Uncertainty principles compared for a quadratic-plus-quartic potential in three dimensions

(a) A particle in three dimensions has H = −∇² + V with V = 4r⁴ − r²/2 (ħ²/2m = 1). E₀ is its lowest energy. Find which inequalities for the kinetic energy T bound E₀, and how well.
(b) As in (a), with V = 4r⁴ − r².

Bounds are rounded outwards (lower ones down, upper ones up). Gaps and percentages come from the rounded numbers as printed.

(a) The ground state has no node, so work among radial states. Here ∇²ψ = ψ″ + 2ψ′/r, with weight r².

The radial field r^q has divergence (q + 2)r^(q − 1), so Cauchy–Schwarz gives 4T⟨r^(2q)⟩ ≥ (q + 2)²⟨r^(q − 1)⟩². The power means ⟨r^k⟩^(1/k) grow with k.

Hardy, q = −1. T ≥ (1/4)⟨1/r²⟩, so H ≥ U = 4r⁴ − r²/2 + 1/(4r²), and
  r²(U − 1) = 4r⁶ − r⁴/2 − r² + 1/4 = (r² − 1/3)²(4r² + 13/6) + 1/108 ≥ 0
gives E₀ ≥ 1.

Coulomb, q = 0. With s = 1/⟨1/r⟩, T ≥ 1/s². But ⟨r²⟩ ≥ s² points the wrong way for −r²/2, so the minimum of 4s⁴ − s²/2 + 1/s², about 2.745, is not shown to be a bound.

Heisenberg, q = 1. With s = √⟨r²⟩, T ≥ 9/(4s²), while ⟨r⁴⟩ ≥ s⁴ and ⟨r²⟩ = s². So ⟨H⟩ ≥ F = 4s⁴ − s²/2 + 9/(4s²), and
  s²(F − 24/5) = 4s⁶ − s⁴/2 − 24s²/5 + 9/4 = (s² − 2/3)²(4s² + 943/210) + (12/35)(s² − 31/36)² ≥ 0
gives E₀ ≥ 24/5 = 4.8.

Upper bound. The mean energy of any trial state is at least E₀. The state ψ = e^(−ar²/2) has ⟨rⁿ⁺²⟩/⟨rⁿ⟩ = (n + 3)/(2a), and kinetic energy 3a/2. So ⟨H⟩ = 3a/2 + 15/a² − 3/(4a), which has a minimum near a = 2.65, and a = 5/2 gives E₀ ≤ 15/4 + 12/5 − 3/10 = 117/20 = 5.85.

A more flexible state does better. Take ψ = (1 + 4r²/3)φ with φ = e^(−2r²), so that ψ′/φ = −16r³/3 − 4r/3. Averaging over the normalized φ², ⟨rⁿ⁺²⟩/⟨rⁿ⟩ = (n + 3)/8, so ⟨r²⟩ = 3/8, ⟨r⁴⟩ = 15/64, ⟨r⁶⟩ = 105/512 and ⟨r⁸⟩ = 945/4096. Then
  norm = ⟨16r⁴/9 + 8r²/3 + 1⟩ = 5/12 + 1 + 1 = 29/12
  kinetic = ⟨256r⁶/9 + 128r⁴/9 + 16r²/9⟩ = 35/6 + 10/3 + 2/3 = 59/6
  potential = ⟨64r⁸/9 + 88r⁶/9 + 8r⁴/3 − r²/2⟩ = 105/64 + 385/192 + 5/8 − 3/16 = 49/12
and E₀ ≤ (59/6 + 49/12)/(29/12) = 167/29 < 5.76.

So 4.80 ≤ E₀ ≤ 5.76, a gap of 17% of the zero-point energy (5.76). Numerically (uncertified) E₀ ≈ 5.744. On the same scale the lower bounds 1.00 and 4.80 miss it by 82% and 16%, and the upper bounds 5.85 and 5.76 by 1.8% and 0.28%.

(b) Hardy, q = −1. T ≥ (1/4)⟨1/r²⟩, so H ≥ U = 4r⁴ − r² + 1/(4r²), and
  r²(U − 5/6) = 4r⁶ − r⁴ − 5r²/6 + 1/4 = (r² − 1/3)²(4r² + 11/12) + (3/4)(r² − 4/9)² ≥ 0
gives E₀ ≥ 5/6 > 0.8333.

Coulomb, q = 0. With s = 1/⟨1/r⟩, T ≥ 1/s². But ⟨r²⟩ ≥ s² points the wrong way for −r², so the minimum of 4s⁴ − s² + 1/s², about 2.478, is not shown to be a bound.

Heisenberg, q = 1. With s = √⟨r²⟩, T ≥ 9/(4s²), while ⟨r⁴⟩ ≥ s⁴ and ⟨r²⟩ = s². So ⟨H⟩ ≥ F = 4s⁴ − s² + 9/(4s²), and
  s²(F − 67/15) = 4s⁶ − s⁴ − 67s²/15 + 9/4 = (s² − 2/3)²(4s² + 2/15) + (21/5)(s² − 13/18)² ≥ 0
gives E₀ ≥ 67/15 > 4.4666.

Upper bound. The state ψ = e^(−ar²/2) has ⟨rⁿ⁺²⟩/⟨rⁿ⟩ = (n + 3)/(2a), and kinetic energy 3a/2. So ⟨H⟩ = 3a/2 + 15/a² − 3/(2a), which has a minimum near a = 2.59, and a = 5/2 gives E₀ ≤ 15/4 + 12/5 − 3/5 = 111/20 = 5.55.

A more flexible state does better. Take ψ = (1 + 5r²/4)φ with φ = e^(−15r²/8), so that ψ′/φ = −75r³/16 − 5r/4. Averaging over the normalized φ², ⟨rⁿ⁺²⟩/⟨rⁿ⟩ = 2(n + 3)/15, so ⟨r²⟩ = 2/5, ⟨r⁴⟩ = 4/15, ⟨r⁶⟩ = 56/225 and ⟨r⁸⟩ = 112/375. Then
  norm = ⟨25r⁴/16 + 5r²/2 + 1⟩ = 5/12 + 1 + 1 = 29/12
  kinetic = ⟨5625r⁶/256 + 375r⁴/32 + 25r²/16⟩ = 175/32 + 25/8 + 5/8 = 295/32
  potential = ⟨25r⁸/4 + 135r⁶/16 + 3r⁴/2 − r²⟩ = 28/15 + 21/10 + 2/5 − 2/5 = 119/30
and E₀ ≤ (295/32 + 119/30)/(29/12) = 6329/1160 < 5.4561.

So 4.4666 ≤ E₀ ≤ 5.4561, a gap of 18% of the zero-point energy (5.51). Numerically (uncertified) E₀ ≈ 5.44869. On the same scale the lower bounds 0.8333 and 4.4666 miss it by 84% and 18%, and the upper bounds 5.5500 and 5.4561 by 1.8% and 0.13%.